The quantum defect of the 1s ns series around a charge 2 with an inner particle of mass 20 and charge −1

In atomic units and in the continuum, with a fixed centre, H = p₁²/40 + p₂²/2 − 2/r₁ − 2/r₂ + 1/r₁₂. Write its levels with L = 0 and even parity as −40 + εₙ, for n = 1, 2, …, and bound εₙ.

Final and intermediate bounds are rounded outwards (lower ones down, upper ones up), with their coefficients rounded in the safe direction. Gaps come from the printed bounds.

1. Projection. Let P put particle 1 in e^(−40r), at −40. States orthogonal to P lie above −10 − 2 = −12 even without repulsion. As ⟨r₁²⟩ = 3/1600 ≤ 0.0434², Pr₁₂P ≤ √(r² + 0.0434²)P, with r = r₂. By Cauchy–Schwarz 1/r₁₂ ≥ P(Pr₁₂P)⁻¹P, so the εₙ lie above the s levels of V = −2/r + 1/√(r² + 0.0434²).

2. Tangents. With y = r/0.0434, the repulsion is 0.0434f(y)/r², where f = y²/√(1 + y²). Its slope y(y² + 2)/(1 + y²)^(3/2) rises until y = √2 and then stays above 1, so f lies above its tangents of slope at most 1, whose coefficients are rounded down here. Each gives a Coulomb potential with a 1/r² term, which is solved by lowering ℓ and n by some δ. The rows include the best of six tangents tried.
At y = 8/15, the line 0.836y − 0.196 gives V ≥ −1.164/r − 0.00851/r², δ = 0.5 − √(0.5² − 0.01702) ≤ 0.0174 and ε₁ ≥ −1.164²/(2·0.9826²) ≥ −0.7017.
At y = 3/4, the line 0.984y − 0.288 gives V ≥ −1.016/r − 0.0125/r², δ = 0.5 − √(0.5² − 0.025) ≤ 0.0257 and ε₁ ≥ −1.016²/(2·0.9743²) ≥ −0.5438.
At y² = (√5 − 1)/2, the line y − 0.301 gives V ≥ −1/r − 0.0131/r², δ = 0.5 − √(0.5² − 0.0262) ≤ 0.0270 and ε₁ ≥ −1²/(2·0.973²) ≥ −0.5282.

3. Trial states. The cloud of e^(−40r) has the potential 1/r − (40 + 1/r)e^(−80r) < 1/r. So outer orbitals of charge 1 give εₙ ≤ −1/(2n²), by min–max. For e^(−r) the exponential term takes off a further (1/41)³·(40 + 41) ≥ 0.0011, so ε₁ ≤ −1/2 − 0.0011 = −0.5011.

Result: −0.5282 ≤ ε₁ ≤ −0.5011. Relative to the fully screened binding energy, 1/2, the gaps are 40.1% (slope 0.836), 8.5% (slope 0.984) and 5.4% (slope 1). Higher up, with the best of these lines each time:
−0.1285 ≤ −1²/(2·1.973²) ≤ ε₂ ≤ −1/8 = −0.125
−0.0566 ≤ −1²/(2·2.973²) ≤ ε₃ ≤ −1/18 ≤ −0.0555
−0.02022 ≤ −1²/(2·4.973²) ≤ ε₅ ≤ −1/50 = −0.02
−0.0012534 ≤ −1²/(2·19.973²) ≤ ε₂₀ ≤ −1/800 = −0.00125
Every member's quantum defect lies between 0 and 0.0270.